Do 4sσ and 6hσ cross in NeN¹⁶⁺?

An electron in ℝ³ has H = −½Δ − 10/r_A − 7/r_B in atomic units, with A and B fixed R apart. In ξ = (r_A+r_B)/R and η = (r_B−r_A)/R, the level 4sσ has axial angular momentum m = 0, 3 nodes in ξ and no node in η, and 6hσ has m = 0, no node in ξ and 5 nodes in η (the names are those of the united atom). Are their energies E(R) ever equal?

Bounds are rounded outwards (lower ones down, upper ones up). The column "apart by at least" and the percentage come from the printed bounds.

4sσ starts from charge 17's 4s as −289/32 + 210.7R². At large R, 4sσ becomes A's n = 4 parabolic state with n₁ = 3, n₂ = 0, at −25/8. There it is about −25/8 − 7/R + 63/(5R²).
6hσ starts from charge 17's 6h as −289/72 − 0.1455R². The levels 1sσ, 2pσ, … differ only in η nodes and never cross. At large R the first 5 go to A's n = 1 to 3 and B's n = 1 to 2, so 6hσ ends at −25/8 on A, with n = 4 and parabolic numbers n₁ = 0, n₂ = 3. There it is about −25/8 − 7/R − 63/(5R²).
These series put 4sσ lower at small R and 6hσ lower at large R.

With E = −2p²/R², 2r_Ar_B(H−E) is the sum of X = −∂(ξ²−1)∂ + p²(ξ²−1) − 17Rξ on ξ > 1 and Y = −∂(1−η²)∂ + p²(1−η²) − 3Rη on |η| < 1. 4sσ pairs X's fourth eigenvalue α with Y's lowest β, and 6hσ the lowest with the sixth. As α + β grows with p and vanishes at the level, a level is above a trial energy exactly when its α + β > 0 there. On Laguerre and Legendre series, X and Y are diagonal plus a sum of squares. Dropping the squares beyond a cut gives exact floors under α and β, and zeroing the coefficients beyond it gives ceilings.
At R = 1.5 and p = 2.3, 4sσ has α ≤ −4 and β ≤ 1, so α + β ≤ −3; 6hσ has α ≥ −31.3 and β ≥ 32.7, so α + β ≥ 1.4. So 4sσ < −2(2.3/1.5)² < 6hσ.
At R = 2.5 and p = 4, 4sσ has α ≥ 2 and β ≥ 0, so α + β ≥ 2; 6hσ has α ≤ −40.7 and β ≤ 38.5, so α + β ≤ −2.2. So 6hσ < −2(4/2.5)² < 4sσ.
Hence they cross between 1.5 and 2.5. At 2.5, cuts at N Laguerre and L Legendre terms give:
N | L | 6hσ | 4sσ | apart by at least | time
5 | 7 | [−6.87, −5.50] | [−4.80, −4.79] | 0.7 | 10 ms
5 | 9 | [−5.827, −5.753] | [−4.797, −4.794] | 0.956 | 10 ms

Bisecting [1.5, 2.5], with cuts that enclose each level to 1/30 of their difference before rounding:
R | 4sσ | 6hσ | lower | N, L (each the larger of the two levels')
2 | [−5.039, −5.036] | [−4.973, −4.971] | 4sσ | 5, 10
2.2 | [−4.94, −4.93] | [−5.30, −5.28] | 6hσ | 5, 10
2.1 | [−4.99, −4.98] | [−5.13, −5.12] | 6hσ | 5, 10
2.05 | [−5.011, −5.010] | [−5.048, −5.047] | 6hσ | 6, 10
2.02 | [−5.027, −5.026] | [−5.002, −5.001] | 4sσ | 6, 10
2.04 | [−5.016, −5.015] | [−5.033, −5.032] | 6hσ | 6, 10
2.03 | [−5.0211, −5.0210] | [−5.0168, −5.0167] | 4sσ | 6, 11
2.035 | [−5.0184, −5.0182] | [−5.0245, −5.0243] | 6hσ | 6, 11
A crossing lies in [2.03, 2.035], a range of 0.25%. The product RE falls as R grows, by the virial theorem, so the energy there is between 2.035×(−5.0183)/2.03 ≥ −5.031 and 2.03×(−5.021)/2.035 ≤ −5.008, using long cuts for 4sσ's floor at 2.035 and its ceiling at 2.03.

There, uncertified, 4sσ has kinetic energy 3.90, ⟨ξ⟩ = 1.98 and ⟨η⟩ = 0.84 in its eigenfunctions of X and Y, and 6hσ has 8.12, 1.49 and −0.05, so the slopes differ by 4.22/2.03 ≈ 2.1. Both have m = 0, yet the non-crossing rule fails, because α is a further conserved quantity: about −0.289 for 4sσ and −35.4 for 6hσ.

Since RE falls, on a stretch [x, y] the difference 4sσ − 6hσ is at least (y × 4sσ's floor at y − x × 6hσ's ceiling at x)/y:
on [3.5, 5], (3.5×6.3 − 5×4.2)/5 ≥ 0.210;
on [2.98, 3.5], (2.98×6.2 − 3.5×4.5)/3.5 ≥ 0.778;
on [2.5, 2.98], (2.5×5.7 − 2.98×4.7)/2.98 ≥ 0.0818.
That excludes a crossing from 2.5 to 5.